A few dressed operators in place of all of T1 and T2: 8 electrons in 6 orbitals of the anion [NH-]SCl with its S–N–H angle at 135°

The anion ClHNS⁻ (SMILES [NH-]SCl), with its S–N–H angle set to 135°. Bond lengths in Å: N–S 1.57; S–Cl 2.31. We keep 8 electrons in 6 localized RHF/6-31G* orbitals, and freeze the other 34. Filled in the mean field: 1 = σ(N–S), 2 = s(S), 3 = π(N–S), 4 = p(S). Empty: 5 = σ*(N–S–Cl), 6 = σ*(N–S).

H = Σ h_pq E_pq + ½ Σ (pq|rs)(E_pq E_rs − δ_qr E_ps), where E_pq = a_p†a_q + b_p†b_q, and a and b annihilate up and down electrons. Our bounds are for this finite model, defined by these rounded integrals, with h_pq = h_qp, (pq|rs) = (qp|rs) = (rs|pq) and all others zero. Repulsion integrals under 10 were replaced by their mean field. All energies are in millihartree.
h11 = −3932, h22 = −3293, h33 = −2960, h44 = −2924, h55 = −2595, h66 = −2804, h12 = −252, h13 = 11, h14 = −2, h15 = 21, h16 = −23, h23 = −10, h25 = 65, h26 = 193, h35 = −23, h36 = 50, h56 = −36
(11|11) = 737, (11|22) = 366, (11|33) = 524, (11|44) = 393, (11|55) = 422, (11|66) = 592, (22|22) = 569, (22|33) = 311, (22|44) = 472, (22|55) = 393, (22|66) = 395, (33|33) = 492, (33|44) = 324, (33|55) = 390, (33|66) = 462, (44|44) = 474, (44|55) = 364, (44|66) = 391, (55|55) = 399, (55|66) = 408, (66|66) = 541
(12|12) = 14, (13|13) = 62, (14|14) = 19, (15|15) = 18, (16|16) = 134, (23|23) = 18, (24|24) = 98, (25|25) = 61, (26|26) = 46, (35|35) = 103, (36|36) = 30, (45|45) = 16, (46|46) = 23, (56|56) = 27
(11|12) = 30, (11|15) = 12, (11|16) = 92, (11|25) = −20, (11|26) = −75, (11|35) = −64, (11|56) = 23, (22|15) = −17, (22|16) = −72, (22|26) = 35, (22|35) = 80, (22|36) = −13, (22|56) = 21, (33|12) = 15, (33|13) = −11, (33|15) = 18, (33|16) = 76, (33|25) = −13, (33|26) = −49, (33|35) = −88, (44|12) = 15, (44|15) = −11, (44|16) = −59, (44|26) = −14, (44|35) = 56, (44|36) = −18, (44|56) = 11, (55|12) = 10, (55|26) = −21, (66|12) = 14, (66|13) = 13, (66|16) = 64, (66|26) = −44, (66|35) = −41
(12|16) = −15, (12|26) = −21, (13|15) = −10, (13|16) = −10, (13|23) = 11, (13|25) = 22, (13|35) = 14, (13|56) = −31, (14|24) = 19, (14|46) = −18, (15|16) = 19, (15|35) = −19, (15|36) = −14, (16|26) = −11, (16|35) = −88, (16|36) = 24, (23|25) = 32, (23|36) = −11, (24|46) = −22, (25|36) = −12, (25|56) = −16, (26|35) = 12, (34|45) = 11, (35|36) = −19

Can we bound the energy E of the lowest singlet to within 0.15 with a few well-chosen sums of cubic operators? The variational 2-RDM (two-electron reduced density matrix) lower bound, or bootstrap, is a semidefinite program. Its unknowns are the one- and two-body moments (expectation values), and it minimizes ⟨H⟩ under conditions that the true state meets. The moments that it finds, the minimizer, need not be those of any state. They can be taken real, and averaged over spin rotations. We start with the sum rules ⟨N⟩ = 8, ⟨E_pq N⟩ = 8⟨E_pq⟩ and ⟨S²⟩ = 0, and with ⟨O†O⟩ ≥ 0 for every O that removes two electrons (the P condition), adds two (Q) or moves one (G). The three-index conditions T1 and T2 are large, so we impose them only on a few chosen operators, such as eigenvectors of their matrices at the current minimizer. Each can give a separate inequality, or a row of a small matrix, which covers their combinations too. At each step we try further conditions, shortlist them by their results, and from that list keep the cheapest that meets the target, or else the cheapest that gains at least three quarters as much as the best.

For orbital 1, say, α1 = a1†a1, β1 = b1†b1, α1′ = 1 − α1, n1 = E11, m1 = 2 − n1, S1 is its spin, and z1 projects on zero occupation. A configuration lists the number of electrons in each orbital. The upper bound comes from a trial state, here the lowest singlet eigenvector, at −14858.177. Its main configurations, with their weights rounded down, are 222200 95.2%, 220220 1.9%, 121211 1.0%, 221210 0.38%, 022202 0.38%, 220211 0.21%. Numbers are computed in floating point unless they are called proved. Proved bounds are rounded outwards. Unproved energies and gains can be off by 1 in their last digit, as we round them so that they add up. Working uses the printed numbers, an expectation value given without working uses the unrounded moments, and a 0 may be a small number rounded.

Step 1. P, Q and G give −14860.658, which leaves a gap of 2.481. We show a few of the moments, rounded, in units of 10⁻⁵. We mostly pick ones that differ a lot from the trial state's, or that a test below depends on.
moment | meaning | trial state | minimizer
m3 | holes in π(N–S) | 6324 | 6847
n5 | electrons in σ*(N–S–Cl) | 6387 | 6995
z4 | p(S) empty | 73 | 107
n5n6 | electrons in σ*(N–S–Cl) times electrons in σ*(N–S) | 1642 | 2562
S1·S4 | spin correlation of σ(N–S) and p(S) | 0 | 26
E53² | a pair from π(N–S) to σ*(N–S–Cl) | −27696 | −28893
E61² | a pair from σ(N–S) to σ*(N–S) | −12447 | −13642
Against the trial state, the minimizer changes the terms of H that move no electrons by +4.25. Among the others, it saves most on moving a pair from σ(N–S) to σ*(N–S) (−1.60), then a pair from π(N–S) to σ*(N–S–Cl) (−1.23), then a pair from s(S) to σ*(N–S) (−0.82).
With K = n5 + n6 electrons excited, ⟨K(K − 1)⟩/⟨K⟩ would be 1 for double excitations alone. It is 1.00 in the trial state and 1.18 in the minimizer, whose excitations come in larger bunches.

Erdahl's T1 condition is ⟨O†O + OO†⟩ ≥ 0 for any sum O of products of three annihilators. The three-body terms cancel. T2 is like T1, but for products of a creator followed by two annihilators.
We count one eigenvector for each spin multiplet, and mark the quartets with a star. T1's lowest eigenvalues are −290, −225, −199, −162, −122, −71, −69. T2's lowest eigenvalues are −418, −409, −388, −364, −312, −308, −294. The lowest eigenvector of T2 begins 0.41 a6†b5a5 + 0.33 a1†a5b3 − 0.32 a1†b5a3 + 0.25 a1†b6a1 − 0.23 a3†a5b1. These terms carry 49% of its weight, and on their own give ⟨O†O + OO†⟩ = 6524, so the small terms are what makes it negative.

To find the numbered tests, we scan thousands of simple three-index inequalities at the minimizer, and pick a few that it breaks, favouring short ones with a large estimated gain.

T2′ extends T2 by letting each of its two squares add its own single annihilators, on any of the same orbitals, to O.
(1) This tests the spins and occupations of σ(N–S) and p(S) with the T2′ operators u = a4E41 and v = m4a1, writing (u,v) for ⟨u†v + vu†⟩.
(u,u) = ⟨m4 − z4 − 2 S1·S4⟩ = 222 − 107 − 2(26) = 63
(v,v) = ⟨m4 + 2 z4⟩ = 222 + 2(107) = 436
(u,v) = ⟨½ m4 + z4⟩ = ½(222) + 107 = 218
For O = 2u − v, (O,O) = 4(63) + 436 − 4(218) = −184, which is impossible. The trial state gives 0.1.

Eigenvectors halfway to the trial state are taken at the mean of its moments and the minimizer's. Hastings's perturbative operators are [T, a_p] for empty p and [T†, a_p] for filled p, where T = ½ Σ (pi|qj) E_pi E_qj/(ε_i + ε_j − ε_p − ε_q), over filled i, j and empty p, q, has the double excitations of first-order perturbation theory, and ε is the diagonal of the Fock matrix.
A condition's cost is its number of Lagrange multipliers: one for an equation or inequality, and r(r + 1)/2 for each spin block with r rows, which makes 2034 for P, Q and G. Its gain is the rise in the bound when we add it and solve again.
condition | cost | gain
lowest T2 eigenvector | 1 | 0.530
(1) with any coefficients | 3 | 0.009
5 lowest T1 eigenvectors as separate inequalities | 5 | 0.586
5 lowest T2 eigenvectors as separate inequalities | 5 | 0.575
5 lowest T1 eigenvectors as one matrix | 15 | 0.654
5 lowest T1 eigenvectors halfway to the trial state as one matrix | 15 | 0.674
5 lowest T2 eigenvectors as one matrix | 15 | 0.685
9 lowest T1 eigenvectors as one matrix | 45 | 0.713
10 lowest T2 eigenvectors as one matrix | 46 | 0.840
T2′ on the commutators [H, a_p] | 171 | 0.000
T2′ on the perturbative operators | 171 | 0.018
We keep the 5 lowest T2 eigenvectors as one matrix, and the gap falls to 1.796.

Step 2.
moment | meaning | trial state | minimizer
z4 | p(S) empty | 73 | 101
S1·S3 | spin correlation of σ(N–S) and π(N–S) | −348 | −522
S1·S5 | spin correlation of σ(N–S) and σ*(N–S–Cl) | 202 | 310
S3·S4 | spin correlation of π(N–S) and p(S) | 0 | −27
E51E63 | electrons from σ(N–S) to σ*(N–S–Cl) and from π(N–S) to σ*(N–S) | −4280 | −2685

T1's lowest eigenvalues are −152, −115, −100, −82, −68, −42, −34. T2's lowest eigenvalues are −253, −219, −210, −188*, −186, −176, −160. The lowest eigenvector of T2 begins 0.45 a5†b5a1 − 0.29 a1†b1a1 − 0.25 a5†a5b1 + 0.19 b5†b5b1 − 0.18 b6†b6b1. These terms carry 42% of its weight, and on their own give ⟨O†O + OO†⟩ = 8285.

(2) This tests a diagonal element of T2 on π(N–S) and p(S), with u = b4†a3a4.
(u,u) = ⟨α3α4β4′ + α3′α4′β4⟩ = ⟨½ m4 − z4 + ⅔ S3·S4⟩ = ½(204) − 101 + ⅔(−27) = −17, which is impossible. The trial state gives 0.

Three sets in braces give the orbitals for each of O's three factors.
condition | cost | gain
lowest T1 eigenvector | 1 | 0.102
(2) alone | 1 | 0.010
5 lowest T1 eigenvectors as separate inequalities | 5 | 0.171
5 lowest T2 eigenvectors as separate inequalities | 5 | 0.277
5 lowest T2 eigenvectors as one matrix | 11 | 0.306
5 lowest T2 eigenvectors halfway to the trial state as one matrix | 11 | 0.302
5 lowest T1 eigenvectors as one matrix | 15 | 0.189
5 lowest T1 eigenvectors halfway to the trial state as one matrix | 15 | 0.213
5 lowest T2 eigenvectors in one matrix with those kept | 46 | 0.389
T1 on {5,6}{5,6}{1,2,5} | 58 | 0.038
We keep the 5 lowest T2 eigenvectors as one matrix, and the gap falls to 1.490.

Step 3.
moment | meaning | trial state | minimizer
z4 | p(S) empty | 73 | 95
n5n6 | electrons in σ*(N–S–Cl) times electrons in σ*(N–S) | 1642 | 2132
S3·S4 | spin correlation of π(N–S) and p(S) | 0 | −32
S5·S6 | spin correlation of σ*(N–S–Cl) and σ*(N–S) | −438 | −547
E51E63 | electrons from σ(N–S) to σ*(N–S–Cl) and from π(N–S) to σ*(N–S) | −4280 | −3680

T1's lowest eigenvalues are −99, −81, −63, −45, −39, −21, −9.1. T2's lowest eigenvalues are −192, −166, −137, −129, −124*, −111, −110*. The lowest eigenvector of T2 begins 0.30 a6†b5a5 − 0.29 a5†b6a1 − 0.25 a6†b6a6 − 0.25 b5†b6b1 + 0.22 a6†b6a3. These terms carry 35% of its weight, and on their own give ⟨O†O + OO†⟩ = 327.

(3) This tests the amplitude for moving an electron from π(N–S) to σ*(N–S–Cl) with the T2 operators u = b4†a3a4 and v = b4†a4a5.
(u,u) = ⟨α3α4β4′ + α3′α4′β4⟩ = ⟨½ m4 − z4 + ⅔ S3·S4⟩ = ½(196) − 95 + ⅔(−32) ≈ −18.3, which is already impossible
(v,v) = ⟨α4β4′α5 + α4′β4α5′⟩ = ⟨½ m4 − z4 + ⅔ S4·S5⟩ = ½(196) − 95 + ⅔(4) ≈ 5.7
(u,v) = ⟨a5†a3α4′ − a5†a3β4′⟩ = ⟨−⅙ E53m4 + ⅓ E54E43⟩ = −⅙(31) + ⅓(5) = −3.5
For O = 4u + v, (O,O) = 16(−18.3) + 5.7 + 8(−3.5) ≈ −315, which is impossible. The trial state gives 0.1.

To search for good orbitals for a type of condition, we estimate the gains of many choices, solve with up to three of the most promising, and list the best. Other candidates may just take the orbitals of a numbered test. In all we solve with 11 conditions, and list 10.
condition | cost | gain
lowest T1 eigenvector | 1 | 0.046
lowest T2 eigenvector | 1 | 0.087
(3) with any coefficients | 3 | 0.021
5 lowest T1 eigenvectors as separate inequalities | 5 | 0.054
5 lowest T2 eigenvectors as separate inequalities | 5 | 0.171
5 lowest T2 eigenvectors as one matrix | 11 | 0.185
5 lowest T1 eigenvectors as one matrix | 15 | 0.088
5 lowest T1 eigenvectors halfway to the trial state as one matrix | 15 | 0.097
T1 on {5,6}{5,6}{1,2,5} | 58 | 0.002
5 lowest T2 eigenvectors in one matrix with those kept | 94 | 0.377
We keep the 5 lowest T2 eigenvectors in one matrix with those kept, and the gap falls to 1.113.

Step 4.
moment | meaning | trial state | minimizer
z4 | p(S) empty | 73 | 90
S3·S4 | spin correlation of π(N–S) and p(S) | 0 | −28
S4·S5 | spin correlation of p(S) and σ*(N–S–Cl) | 0 | 17
S5·S6 | spin correlation of σ*(N–S–Cl) and σ*(N–S) | −438 | −374
E61² | a pair from σ(N–S) to σ*(N–S) | −12447 | −13010
Against the trial state, the minimizer changes the terms of H that move no electrons by +0.32. Among the others, it saves most on moving a pair from σ(N–S) to σ*(N–S) (−0.75), then a pair from π(N–S) to σ*(N–S–Cl) (−0.35), then two electrons from s(S) and π(N–S) to σ*(N–S–Cl) and σ*(N–S) (−0.30).

T1's lowest eigenvalues are −52, −48, −36, −16, −7.4, −2.1. T2's lowest eigenvalues are −111, −105, −95, −80, −76, −70, −66. The lowest eigenvector of T2 begins 0.27 a3†b3a3 − 0.23 a6†b6a3 + 0.23 b6†b6b1 + 0.23 b3†b6b3 + 0.22 a6†a6b3. These terms carry 28% of its weight, and on their own give ⟨O†O + OO†⟩ = 12244.

(4) This tests the spins and occupations of p(S) and σ*(N–S–Cl) with the T2′ operators u = a4E45 and v = m4a5.
(u,u) = ⟨m4 − z4 − 2 S4·S5⟩ = 185 − 90 − 2(17) = 61
(v,v) = ⟨m4 + 2 z4⟩ = 185 + 2(90) = 365
(u,v) = ⟨½ m4 + z4⟩ = ½(185) + 90 = 182.5
For O = 2u − v, (O,O) = 4(61) + 365 − 4(182.5) = −121, which is impossible. The trial state gives 0.

condition | cost | gain
lowest T1 eigenvector | 1 | 0.034
lowest T2 eigenvector | 1 | 0.071
(4) alone | 1 | 0.004
5 lowest T1 eigenvectors as separate inequalities | 5 | 0.048
5 lowest T2 eigenvectors as separate inequalities | 5 | 0.150
4 lowest T1 eigenvectors halfway to the trial state as one matrix | 10 | 0.058
5 lowest T1 eigenvectors as one matrix | 15 | 0.056
5 lowest T2 eigenvectors as one matrix | 15 | 0.166
5 lowest T2 eigenvectors in one matrix with those kept | 174 | 0.230
We keep the 5 lowest T2 eigenvectors in one matrix with those kept, and the gap falls to 0.883.

Step 5. The unit is now 10⁻⁴.
moment | meaning | trial state | minimizer
m3 | holes in π(N–S) | 632 | 655
n5 | electrons in σ*(N–S–Cl) | 639 | 660
z4 | p(S) empty | 7 | 9
S3·S4 | spin correlation of π(N–S) and p(S) | 0 | −3
E61² | a pair from σ(N–S) to σ*(N–S) | −1245 | −1272

T1's lowest eigenvalues are −4.4, −1.8, −0.9, −0.1. T2's lowest eigenvalues are −6.5, −6.2, −5.7, −5.2, −5.2, −4.9, −4.8. The lowest eigenvector of T2 begins 0.30 a1†b5a1 + 0.27 b1†b6b1 − 0.24 a5†b5a5 − 0.21 a1†a5b1 + 0.19 a1†b6a1. These terms carry 30% of its weight, and on their own give ⟨O†O + OO†⟩ = 2952.

(5) This tests the amplitude for moving an electron from π(N–S) to σ*(N–S–Cl) with the T2 operators u = b4†a3a4 and v = b4†a4a5.
(u,u) = ⟨α3α4β4′ + α3′α4′β4⟩ = ⟨½ m4 − z4 + ⅔ S3·S4⟩ = ½(20) − 9 + ⅔(−3) = −1, which is already impossible
(v,v) = ⟨α4β4′α5 + α4′β4α5′⟩ = ⟨½ m4 − z4 + ⅔ S4·S5⟩ = ½(20) − 9 + ⅔(−1) ≈ 0.3
(u,v) = ⟨a5†a3α4′ − a5†a3β4′⟩ = ⟨−⅙ E53m4 + ⅓ E54E43⟩ = −⅙(4) + ⅓(−2) ≈ −1.3
For O = 2u + v, (O,O) = 4(−1) + 0.3 + 4(−1.3) = −8.9, which is impossible. The trial state gives 0.

We solve with 10 conditions, and list 9.
condition | cost | gain
lowest T1 eigenvector | 1 | 0.037
(5) alone | 1 | 0.017
4 lowest T1 eigenvectors as separate inequalities | 4 | 0.038
5 lowest T2 eigenvectors as separate inequalities | 5 | 0.138
4 lowest T1 eigenvectors as one matrix | 10 | 0.046
10 lowest T2 eigenvectors as separate inequalities | 10 | 0.169
T2 on {4}†{4}{3,5} | 13 | 0.025
5 lowest T2 eigenvectors as one matrix | 15 | 0.174
5 lowest T2 eigenvectors in one matrix with those kept | 279 | 0.257
We keep the 5 lowest T2 eigenvectors in one matrix with those kept, and the gap falls to 0.626.

Step 6. The unit is now 10⁻⁵.
moment | meaning | trial state | minimizer
z4 | p(S) empty | 73 | 88
S2·S5 | spin correlation of s(S) and σ*(N–S–Cl) | −33 | −16
S3·S5 | spin correlation of π(N–S) and σ*(N–S–Cl) | −1085 | −991
E53² | a pair from π(N–S) to σ*(N–S–Cl) | −27696 | −28039
E53m4 | an electron from π(N–S) to σ*(N–S–Cl), times holes in p(S) | 14 | 35

T1's lowest eigenvalues are −33, −26, −8.0. T2's lowest eigenvalues are −54, −45, −44, −43, −41, −39, −36. The lowest eigenvector of T2 begins 0.28 a6†b5a5 + 0.27 a3†a5b3 − 0.24 a1†b5a3 − 0.21 a3†b5a3 + 0.18 a6†b6a6. These terms carry 29% of its weight, and on their own give ⟨O†O + OO†⟩ = 4655.

(6) This tests the amplitude for moving an electron from π(N–S) to σ*(N–S–Cl) with the T2 operators u = b4†a3a4 and v = b4†a4a5.
(u,u) = ⟨α3α4β4′ + α3′α4′β4⟩ = ⟨½ m4 − z4 + ⅔ S3·S4⟩ = ½(183) − 88 + ⅔(−10) ≈ −3.2, which is already impossible
(v,v) = ⟨α4β4′α5 + α4′β4α5′⟩ = ⟨½ m4 − z4 + ⅔ S4·S5⟩ = ½(183) − 88 + ⅔(−2) ≈ 2.2
(u,v) = ⟨a5†a3α4′ − a5†a3β4′⟩ = ⟨−⅙ E53m4 + ⅓ E54E43⟩ = −⅙(35) + ⅓(−4) ≈ −7.2
For O = u + v, (O,O) = −3.2 + 2.2 + 2(−7.2) = −15.4, which is impossible. The trial state gives 0.

condition | cost | gain
(6) alone | 1 | 0.011
3 lowest T1 eigenvectors as separate inequalities | 3 | 0.036
2 lowest T1 eigenvectors halfway to the trial state as one matrix | 3 | 0.050
5 lowest T2 eigenvectors as separate inequalities | 5 | 0.051
3 lowest T1 eigenvectors as one matrix | 6 | 0.053
10 lowest T2 eigenvectors as separate inequalities | 10 | 0.056
5 lowest T2 eigenvectors as one matrix | 15 | 0.076
5 lowest T2 eigenvectors in one matrix with those kept | 409 | 0.119
We keep the 5 lowest T2 eigenvectors in one matrix with those kept, and the gap falls to 0.507.

We stop here, at our limit of six steps.

These six additions cost 982, and fall short of the target. Leaving out each addition in turn would lose 0.000, 0.000, 0.000, 0.000, 0.000 and 0.119. For comparison, P, Q and G would leave 1.438 with all of T1 at a cost of 2695, or 0.047 with all of T2′ at a cost of 30201.

For the conditions that we kept, the Lagrange multipliers write H as a constant plus terms with nonnegative expectation values (a sum-of-squares certificate, too long to print). Rounding them and the trial state, checking in exact arithmetic and rounding the result outwards proves −14858.685 ≤ E ≤ −14858.176.
Evaluating the certificate in the trial state shows where the remaining gap is, rounded so as to add up: 0.089 in Q, 0.149 in G, 0.042 in step 5's addition and 0.227 in step 6's addition. The other conditions have under 0.001 each.